Lattice gas on the triangular bilayer, with V₁, V₁′, V₃ and W

The infinite triangular bilayer consists of the integer points (x, y, z) with z = 0 or 1, with metric R² = x² + xy + y² + z². Each site has an occupation n = 0 or 1, and H = Σ V nᵢnⱼ + Σ W nᵢnⱼnₖ, counting each pair once, with couplings labelled by symmetry class. W acts on every image of the right triangle (0,0,0), (1,0,0), (0,0,1) (6 per site).

class | R² | example | pairs per site
1 | 1 | (0,0,0) to (1,0,0), Δz = 0 | 3
1′ | 1 | (0,0,0) to (0,0,1), Δz = ±1 | 1/2
3 | 3 | (0,0,0) to (1,1,0) | 3

Bound the least energy per site E₀ at each density θ from 0 to 1, for (V₁, V₁′, V₃, W) = (10, 10, 1, −2), (5, 3, 3, −2), (5, 4, 2, −2), (20, 5, −21, 6) and (6, 4, 1, 1).

With spatial averages θ = ⟨n⟩, P = ⟨nᵢnⱼ⟩ and T = ⟨nᵢnⱼnₖ⟩, the energy per site is E = 3V₁P₁ + (1/2)V₁′P₁′ + 3V₃P₃ + 6WT. An inequality that holds in every state of a small cluster can be averaged over all the cluster's symmetry images. That makes it a linear constraint on these moments in any configuration, periodic or not. Below, a, b, c, … are the values on a cluster's sites, in order, and brackets give the classes of their pairs. Coexisting domains of two structures attain the chord between their points (θ, E). Kanamori's method proves a chord to be E₀ by writing E minus the chord as a sum of nonnegative terms.

For (10, 10, 1, −2), E = 30P₁ + 5P₁′ + 3P₃ − 12T. A search of periodic cells suggests these structures, with moments (θ, P₁, P₁′, P₃, T):
I: the empty lattice; (0, 0, 0, 0, 0); E = 0
II: particles only at (0,0,0), (0,1,1), with periods (2,0,0), (0,2,0) (8-site cell); (1/4, 0, 0, 0, 0); E = 0
III: particles only where x − y + z ≡ 0 mod 3 (6-site cell); (1/3, 0, 0, 1/3, 0); E = 1
IV: particles only where y + z ≡ 0 mod 2 (4-site cell); (1/2, 1/6, 0, 1/6, 0); E = 11/2
V: vacancies only at (0,0,0), (0,0,1), with periods (2,0,0), (0,2,0) (8-site cell); (3/4, 1/2, 3/4, 1/2, 1/2); E = 57/4
VI: the full lattice; (1, 1, 1, 1, 1); E = 26

On the right triangle a (0,0,0), b (1,0,0), c (0,0,1) [ab in class 1; abc in T], L₁ = ⟨ab(1−c)⟩ = P₁ − T ≥ 0.
Chord I–II is exact, as E = 12L₁ + 18P₁ + 5P₁′ + 3P₃ ≥ 0.
On the 5-site cluster a (0,0,0), b (1,0,0), c (0,1,0), d (1,1,0), e (1,0,1), add these lines, whose means follow the arrows:
  −(a + b + c + d) → −4θ
  ab + ac + bc + bd + cd → 5P₁
  be → P₁′
  ad → P₃
  −(abe + bce + bde) → −3T
Over 2⁵ states the least sum is −1, so L₂ = 1 − 4θ + 5P₁ + P₁′ + P₃ − 3T ≥ 0.
Chord II–III is exact, as E − (12θ − 3) = 3L₁ + 3L₂ + 12P₁ + 2P₁′ ≥ 0.
On (0,0,0), (1,0,0), (0,1,0) [all pairs in class 1], the integer N = a+b+c has ⟨N⟩ = 3θ and ⟨N²⟩ = 3θ + 6P₁, so (N−1)(N−2) ≥ 0 gives L₃ = 1 − 3θ + 3P₁ ≥ 0.
On the tetrahedron a (0,0,0), b (1,0,0), c (0,1,0), d (0,0,1) [ab, ac, bc in class 1; ad in 1′; abd, acd in T], L₄ = ⟨abc(1−d) + ad(1−b)(1−c) + (1−a)(1−b)(1−c)⟩ = 1 − 3θ + 3P₁ + P₁′ − 2T ≥ 0.
Chord III–IV is exact, as E − (27θ − 8) = 3L₂ + (7/2)L₃ + (3/2)L₄ + (1/2)P₁′ ≥ 0.
On the rhombus a (0,0,0), b (1,0,0), c (0,1,0), d (1,1,0) [ab, ac, bc, bd, cd in 1; ad in 3], N = a+b+c+d has ⟨N⟩ = 4θ and ⟨N²⟩ = 4θ + 10P₁ + 2P₃, so (N−2)(N−3) ≥ 0 gives L₅ = 3 − 8θ + 5P₁ + P₃ ≥ 0.
On the sites of L₂, add:
  −2(a + c + d) − 3b → −9θ
  2(ab + bc + bd) + ac + cd → 8P₁
  be → P₁′
  ad → P₃
  −(abe + bce + bde) → −3T
Over 2⁵ states the least sum is −3, so L₆ = 3 − 9θ + 8P₁ + P₁′ + P₃ − 3T ≥ 0.
Chord IV–V is exact, as E − (35θ − 12) = 3L₄ + L₅ + 2L₆ ≥ 0.
On (0,0,0), (1,1,0) [in class 3], L₇ = ⟨(1−a)(1−b)⟩ = 1 − 2θ + P₃ ≥ 0.
On (0,0,0), (1,0,0) [in class 1], L₈ = ⟨(1−a)(1−b)⟩ = 1 − 2θ + P₁ ≥ 0.
Chord V–VI is exact, as E − (47θ − 21) = 2L₁ + 5L₄ + 3L₇ + 13L₈ ≥ 0.

So at chemical potential μ the ground state has θ = 1/4 for 0 < μ < 12, θ = 1/3 for 12 < μ < 27, θ = 1/2 for 27 < μ < 35 and θ = 3/4 for 35 < μ < 47. A linear program at fixed θ also bounds E₀, starting from the range that the one-site moment leaves each term alone (Fréchet's inequalities). The table gives its bound at the θ of II, III, IV and V as larger clusters are admitted, and the worst gap there, relative to the 25/9 by which III beats a random arrangement with the same θ, which has E = 34/9.

θ | 1/4 | 1/3 | 1/2 | 3/4 | gap
each term alone (Fréchet) | −3 | −4 | −6 | 10 | 414%
plus L on ≤ 3 sites | 0 | 0 | 3 | 13 | 90%
plus L on ≤ 4 sites | 0 | 0 | 51/10 | 57/4 | 36%
plus L on ≤ 5 sites | 0 | 1 | 11/2 | 57/4 | 0

For (5, 3, 3, −2), E = 15P₁ + (3/2)P₁′ + 9P₃ − 12T. The candidates are:
I: θ = 0, E = 0
II: θ = 1/4, E = 0
VII: particles only where y ≡ 0 mod 3 (6-site cell); (1/3, 1/9, 1/3, 0, 1/9); E = 5/6
VIII: particles only where y ≡ 0 mod 2 (4-site cell); (1/2, 1/6, 1/2, 1/6, 1/6); E = 11/4
IX: vacancies only where y ≡ 0 mod 3 (6-site cell); (2/3, 4/9, 2/3, 1/3, 4/9); E = 16/3
V: θ = 3/4, E = 57/8
VI: θ = 1, E = 27/2

Chord I–II is exact, as E = 12L₁ + 3P₁ + (3/2)P₁′ + 9P₃ ≥ 0.
On the centred triangle a (1,−1,0), b (−1,0,0), c (0,0,0), d (0,1,0) [ac, bc, cd in 1; ab, ad, bd in 3], N = a+b+c+d has ⟨N⟩ = 4θ and ⟨N²⟩ = 4θ + 6P₁ + 6P₃, so (N−1)(N−2) ≥ 0 gives L₉ = 1 − 4θ + 3P₁ + 3P₃ ≥ 0.
On a (1,−1,0), b (−1,0,0), c (0,0,0), d (0,1,0), e (0,0,1), add:
  −(a + b + c + d) → −4θ
  ac + bc + cd → 3P₁
  ce → P₁′
  ab + ad + bd → 3P₃
  −(ace + bce + cde) → −3T
Over 2⁵ states the least sum is −1, so L₁₀ = 1 − 4θ + 3P₁ + P₁′ + 3P₃ − 3T ≥ 0.
Chord II–VII is exact, as E − (10θ − 5/2) = (15/2)L₁ + L₉ + (3/2)L₁₀ + (3/2)P₃ ≥ 0.
On (0,0,0), (0,0,1) [in class 1′], L₁₁ = ⟨b(1−a)⟩ = θ − P₁′ ≥ 0.
Chord VII–VIII is exact, as E − ((23/2)θ − 3) = 6L₁ + L₉ + 2L₁₀ + (1/2)L₁₁ ≥ 0.
On the sites of L₉, N = a+b+c+d has ⟨N⟩ = 4θ and ⟨N²⟩ = 4θ + 6P₁ + 6P₃, so (N−2)(N−3) ≥ 0 gives L₁₂ = 3 − 8θ + 3P₁ + 3P₃ ≥ 0.
Chord VIII–IX is exact, as E − ((31/2)θ − 5) = 6L₁ + 2L₁₀ + (1/2)L₁₁ + L₁₂ ≥ 0.
On the tetrahedron a (−1,0,0), b (0,0,0), c (0,1,0), d (0,0,1) [ab, bc in 1; bd in 1′; ac in 3; abd, bcd in T], L₁₃ = ⟨abc(1−d) + d(1−a)(1−c) + (1−a)(1−b)(1−c)(1−d)⟩ = 1 − 3θ + 2P₁ + P₁′ + P₃ − 2T ≥ 0.
Chord IX–V is exact, as E − ((43/2)θ − 9) = 9L₁ + (9/2)L₇ + L₁₂ + (3/2)L₁₃ ≥ 0.
Chord V–VI is exact, as E − ((51/2)θ − 12) = 6L₁ + 3L₄ + 9L₇ + (3/2)L₁₁ ≥ 0.
So θ = 1/4 for 0 < μ < 10, θ = 1/3 for 10 < μ < 23/2, θ = 1/2 for 23/2 < μ < 31/2, θ = 2/3 for 31/2 < μ < 43/2 and θ = 3/4 for 43/2 < μ < 51/2. At θ = 2/3 the linear program's bound, with Fréchet's inequalities always kept, drops from 16/3 to 26/5 without L₁₂. No other single L matters there.

For (5, 4, 2, −2), E = 15P₁ + 2P₁′ + 6P₃ − 12T. The candidates are:
I: θ = 0, E = 0
II: θ = 1/4, E = 0
VIII: θ = 1/2, E = 5/2
IX: θ = 2/3, E = 14/3
V: θ = 3/4, E = 6
VI: θ = 1, E = 11

Chord I–II is exact, as E = 12L₁ + 3P₁ + 2P₁′ + 6P₃ ≥ 0.
Chord II–VIII is exact, as E − (10θ − 5/2) = 6L₁ + (3/4)L₂ + (1/2)L₉ + (5/4)L₁₀ ≥ 0.
On the sites of L₁₀, add:
  −2(a + b + d) − 3c → −9θ
  2(ac + bc + cd) → 6P₁
  ce → P₁′
  ab + ad + bd → 3P₃
  −(ace + bce + cde) → −3T
Over 2⁵ states the least sum is −3, so L₁₄ = 3 − 9θ + 6P₁ + P₁′ + 3P₃ − 3T ≥ 0.
Chord VIII–IX is exact, as E − (13θ − 4) = 6L₁ + L₁₀ + L₁₄ ≥ 0.
Chord IX–V is exact, as E − (16θ − 6) = 8L₁ + L₇ + L₁₂ + 2L₁₃ ≥ 0.
Chord V–VI is exact, as E − (20θ − 9) = 6L₁ + 3L₄ + 6L₇ + L₁₁ ≥ 0.
So θ = 1/4 for 0 < μ < 10, θ = 1/2 for 10 < μ < 13, θ = 2/3 for 13 < μ < 16 and θ = 3/4 for 16 < μ < 20. At θ = 2/3 the linear program's bound drops from 14/3 to 41/9 without L₁. No other single L matters there.

For (20, 5, −21, 6), E = 60P₁ + (5/2)P₁′ − 63P₃ + 36T. The candidates are:
I: θ = 0, E = 0
III: θ = 1/3, E = −21
X: particles only at (0,0,0), (1,0,1), (0,1,1), with periods (1,1,0), (−1,2,0) (6-site cell); (1/2, 1/6, 0, 1/2, 0); E = −43/2
XI: vacancies only where x − y + z ≡ 0 mod 3 (6-site cell); (2/3, 1/3, 1/3, 2/3, 1/6); E = −91/6
XII: vacancies only at (0,0,1), with periods (1,1,0), (−1,2,0) (6-site cell); (5/6, 2/3, 2/3, 5/6, 1/2); E = 43/6
VI: θ = 1, E = 71/2

On the sites of L₇, L₁₅ = ⟨b(1−a)⟩ = θ − P₃ ≥ 0.
Chord I–III is exact, as E + 63θ = 63L₁₅ + 60P₁ + (5/2)P₁′ + 36T ≥ 0.
Chord III–X is exact, as E − (−3θ − 20) = 20L₃ + 63L₁₅ + (5/2)P₁′ + 36T ≥ 0.
On the square a (0,0,0), b (1,0,0), c (0,0,1), d (1,0,1), add:
  −(a + b + c + d) → −4θ
  abc + abd + acd + bcd → 4T
Over 2⁴ states the least sum is −2, so L₁₆ = 1 − 2θ + 2T ≥ 0.
Chord X–XI is exact, as E − (38θ − 81/2) = (35/2)L₃ + (5/2)L₄ + 63L₁₅ + (41/2)L₁₆ ≥ 0.
On the sites of L₁₁, L₁₇ = ⟨(1−a)(1−b)⟩ = 1 − 2θ + P₁′ ≥ 0.
On a (0,0,0), b (1,0,0), c (0,1,0), d (0,0,1), e (1,0,1), f (0,1,1), add:
  −2(a + b + c + d + e + f) → −12θ
  −2(ad + be + cf) → −6P₁′
  abd + abe + acd + acf + ade + adf + bce + bcf + bde + bef + cdf + cef → 12T
Over 2⁶ states the least sum is −8, so L₁₈ = 4 − 6θ − 3P₁′ + 6T ≥ 0.
Chord XI–XII is exact, as E − (134θ − 209/2) = 60L₈ + 63L₁₅ + (41/2)L₁₇ + 6L₁₈ ≥ 0.
On (0,0,0), (1,0,0), (0,0,1) [ab in 1; ac in 1′; abc in T], L₁₉ = ⟨a(1−b)(1−c)⟩ = θ − P₁ − P₁′ + T ≥ 0.
Chord XII–VI is exact, as E − (170θ − 269/2) = 96L₈ + 63L₁₅ + (77/2)L₁₇ + 36L₁₉ ≥ 0.
So θ = 1/3 for −63 < μ < −3, θ = 1/2 for −3 < μ < 38, θ = 2/3 for 38 < μ < 134 and θ = 5/6 for 134 < μ < 170. At θ = 1/2 the linear program's bound drops from −43/2 to −25 without L₃. No other single L matters there.

For (6, 4, 1, 1), E = 18P₁ + 2P₁′ + 3P₃ + 6T. The candidates are:
I: θ = 0, E = 0
II: θ = 1/4, E = 0
III: θ = 1/3, E = 1
IV: θ = 1/2, E = 7/2
XI: θ = 2/3, E = 29/3
XIII: vacancies only at (0,0,0), (1,0,1), with periods (2,0,0), (0,2,0) (8-site cell); (3/4, 1/2, 1/2, 1/2, 1/3); E = 27/2
XIV: vacancies only at (0,0,1), with periods (2,0,0), (0,2,0) (8-site cell); (7/8, 3/4, 3/4, 3/4, 5/8); E = 21
VI: θ = 1, E = 29

Chord I–II is exact, as E = 18P₁ + 2P₁′ + 3P₃ + 6T ≥ 0.
On the sites of L₅, N = a+b+c+d has ⟨N⟩ = 4θ and ⟨N²⟩ = 4θ + 10P₁ + 2P₃, so (N−1)(N−2) ≥ 0 gives L₂₀ = 1 − 4θ + 5P₁ + P₃ ≥ 0.
Chord II–III is exact, as E − (12θ − 3) = 3L₂₀ + 3P₁ + 2P₁′ + 6T ≥ 0.
Chord III–IV is exact, as E − (15θ − 4) = L₃ + 3L₂₀ + 2P₁′ + 6T ≥ 0.
Chord IV–XI is exact, as E − (37θ − 15) = L₃ + 3L₅ + 3L₁₆ + 2L₁₇ ≥ 0.
Chord XI–XIII is exact, as E − (46θ − 21) = 3L₅ + 3L₈ + 5L₁₇ + L₁₈ ≥ 0.
On a cluster of 14 sites, optimized weights (not listed), checked on all 2¹⁴ states, give L₂₁ = 15 − 24θ − 8P₁′ + 6P₃ + 12T ≥ 0.
Chord XIII–XIV is exact, as E − (60θ − 63/2) = 18L₈ + 6L₁₇ + (1/2)L₂₁ ≥ 0.
Chord XIV–VI is exact, as E − (64θ − 35) = 3L₇ + 24L₈ + 8L₁₇ + 6L₁₉ ≥ 0.
So θ = 1/4 for 0 < μ < 12, θ = 1/3 for 12 < μ < 15, θ = 1/2 for 15 < μ < 37, θ = 2/3 for 37 < μ < 46, θ = 3/4 for 46 < μ < 60 and θ = 7/8 for 60 < μ < 64.

The searches whose results were kept took 3 s.